Beyond T2 with three-electron density matrices: vinylallene (C₅H₆) with C1–C2 at 2.3 Å, (6e, 6o)

The model geometry is Cs, with these bond lengths in Å: C1–C2 1.33; C2–C3 1.45; C3–C4 1.31; C4–C5 1.29; C1–H1 1.08; C1–H2 1.08; C2–H3 1.08; C3–H4 1.08; C5–H5, C5–H6 1.08. Angles: C3–C4–C5 180°, C4–C3–C2 123°, C1–C2–C3 123°, H4–C3–C2 117°, H3–C2–C3 116°, H1–C1–C2 122°, H2–C1–C2 122°, H5–C5–C4 122°. Dihedrals: H5–C5–C3–C2 −90°, C4–C3–C2–C1 180°, H4–C3–C2–C1 0°, H3–C2–C3–C4 0°, H1–C1–C2–C3 0°, H2–C1–C2–C3 180°. From there C1–C2 is set to 2.3 Å, the pieces moving rigidly. H is the Coulomb Hamiltonian of 6 electrons in the 6 natural orbitals of a ¹A′ CASSCF/6-31G solution, with 15 inner orbitals (13 a′, 2 a″) kept full. This finite model is defined by its integrals in double precision, and its lower bounds say nothing about the continuum.

Orbitals (Cs labels; main atomic weights):
1 (a′): σ(C1–H1); H1 1s 43%, C1 2p 37%
2 (a′): σ(C1–C2); C1 2p 38%, C2 2p 37%
3 (a″): π(C1–C2); C1 2p 51%, C2 2p 43%
4 (a″): π*(C1–C2); C1 2p 49%, C2 2p 44%
5 (a′): σ*(C1–C2); C1 2p 35%, C2 2p 34%, C1/C2 2s 28%
6 (a′): σ*(C1–H1); H1 1s 54%, C1 2p 30%

The determinant Φ with occupations |222000⟩ lies at −192.3522 hartree. E is H's lowest singlet eigenvalue, in millihartree (mEh) from there, and −E will be called the correlation energy. How much of the gap that the two-electron conditions leave do the four three-electron conditions close, and which of them matter?

Energy bounds are rounded outwards (lower ones down, upper ones up). The gaps and percentages that follow come from the printed numbers, except the last sentence's shares, which are rounded to add up to 100%.

⟨H⟩ is linear in the one- and two-electron density matrices (the moments), so its minimum under conditions that every state obeys is a lower bound, here certified in interval arithmetic. The minimizing moments are called the optimum. With annihilators a, occupations n = a†a and their total N, ⟨B†B⟩ ≥ 0 for any linear combination B of monomials aa (D), a†a† (Q) or a†a (G). For aaa (T1) or a†aa (T2), the three-electron terms cancel in ⟨B†B + BB†⟩ ≥ 0. The moments are spin-invariant, and obey the sum rules ⟨X(N − 6)⟩ = ⟨XS_z⟩ = 0 for X = 1 or a†a.

Full CI (95 ¹A′ functions) gives a state Ψ with the leading weights |222000⟩ 0.623, |220200⟩ 0.222, |211110⟩ 0.068, |202020⟩ 0.044, |200220⟩ 0.029, |022002⟩ 0.0047. Ψ proves E ≤ −203.9074 and is numerically exact, so a lower bound's gap to that is its own slack. With two-electron moments alone:
conditions | E ≥ | gap | gap over −E | seconds
DQG | −213.06 | 9.1526 | 4.5% | 0.09
DQG+T1 | −206.26 | 2.3526 | 1.2% | 0.2
DQG+T1+T2 | −204.694 | 0.7866 | 0.39% | 0.9

T1 and T2 each ask only that a sum of two squares be positive. With three-electron moments as further unknowns, each square can be held positive alone: ⟨B†B⟩ ≥ 0 for B of type aaa (D3) and a†a†a† (Q3), which add up to T1, and a†aa (E3) and a†a†a (F3), which add up to T2. The sum rules, now also with X = a†a†aa, tie the 20 electron triples to the 15 pairs. The unknowns grow from 204 to 1,579, and the new conditions are matrices of these sizes, by spatial symmetry.
operators | a′ | a″
D3, Q3, spin 1/2 | 36 | 34
D3, Q3, spin 3/2 | 8 | 12
E3, F3, spin 1/2 | 112 | 104
E3, F3, spin 3/2 | 44 | 46

Each line below adds some of them to DQG+T1+T2. An eigenvalue is the least value of a condition's mean square over B with coefficients of norm 1, and the last column has those below −10⁻⁵ of the conditions left out, at the optimum found. That optimum is uncertified. Its three-electron moments do not enter ⟨H⟩ and need not be unique, so one violated inequality can sometimes be mended at no cost, even where the whole condition cannot.
added | E ≥ | gap over −E | share of the DQG+T1+T2 gap closed | seconds | eigenvalues
D3 and Q3 | −204.689 | 0.38% | 0.6% | 6.2 | E3 −0.0095, F3 −0.0093
E3 | −203.9821 | 0.037% | 91% | 7.9 | D3 −0.00002, Q3 −0.00028, F3 −0.00036
F3 | −203.9730 | 0.032% | 92% | 9.1 | D3 −0.00061, Q3 −0.00004, E3 −0.00065
E3 and F3 | −203.9291 | 0.011% | 97% | 9.5 | Q3 −0.00002
all four | −203.9277 | 0.010% | 97% | 13 | –

With D3 and Q3, the optimum violates E3, for example on orbitals 2 [σ(C1–C2)], 3 [π(C1–C2)], 4 [π*(C1–C2)] and 5 [σ*(C1–C2)]. Take B₁ = a†₅↓a₃↑a₂↑ and B₂ = a†₂↓a₄↑a₂↑.
rounded mean of | Ψ | optimum
B₁†B₁ = n₂↑n₃↑(1−n₅↓) = n₂↑n₃↑ − n₂↑n₃↑n₅↓ | 0.6289 | 0.6297
B₂†B₂ = n₂↑(1−n₂↓)n₄↑ | 0.0133 | 0.0134
B₁†B₂ = n₂↑a†₂↓a†₃↑a₅↓a₄↑ | −0.0905 | −0.0953
In the last column the cross term's size exceeds the Cauchy–Schwarz limit √(0.6297×0.0134) = 0.0919. For B = B₁ + 6B₂, ⟨B†B⟩ = 0.6297 + 36×0.0134 − 12×0.0953 = −0.0315, against 0.0217 in Ψ. T2 lets this pass, because the optimum's ⟨BB†⟩ is about 0.35, which makes up for it. Imposing this 2×2 block alone gives E ≥ −204.682, closing 0.9% of the gap of that rung.

The optima can be compared with Ψ. In this selection, n with no arrow counts both spins, and S is an orbital's spin.
rounded mean of | Ψ | all four | DQG+T1+T2 | DQG
n₁ | 1.979 | 1.979 | 1.978 | 1.974
n₂ | 1.781 | 1.781 | 1.780 | 1.792
n₃ | 1.419 | 1.419 | 1.432 | 1.428
n₄ | 0.580 | 0.580 | 0.566 | 0.564
n₅ | 0.221 | 0.221 | 0.223 | 0.218
n₆ | 0.020 | 0.020 | 0.021 | 0.025
a†₄↑a†₄↓a₃↓a₃↑ | −0.412 | −0.412 | −0.408 | −0.423
a†₅↑a†₅↓a₂↓a₂↑ | −0.249 | −0.249 | −0.250 | −0.271
a†₆↑a†₆↓a₁↓a₁↑ | −0.087 | −0.087 | −0.087 | −0.097
S₂·S₃ | −0.049 | −0.049 | −0.050 | −0.033
S₃·S₅ | −0.013 | −0.013 | −0.011 | 0.005

So −203.9277 ≤ E ≤ −203.9074. The three-electron conditions divide the gap by about 0.7866/0.0203 = 39, for 14 times the run time. What is left is the sum of the certificate's squares in Ψ. In the one found, before rounding, E3 holds 51%, F3 holds 43%, Q3 holds 5% and the others 1%.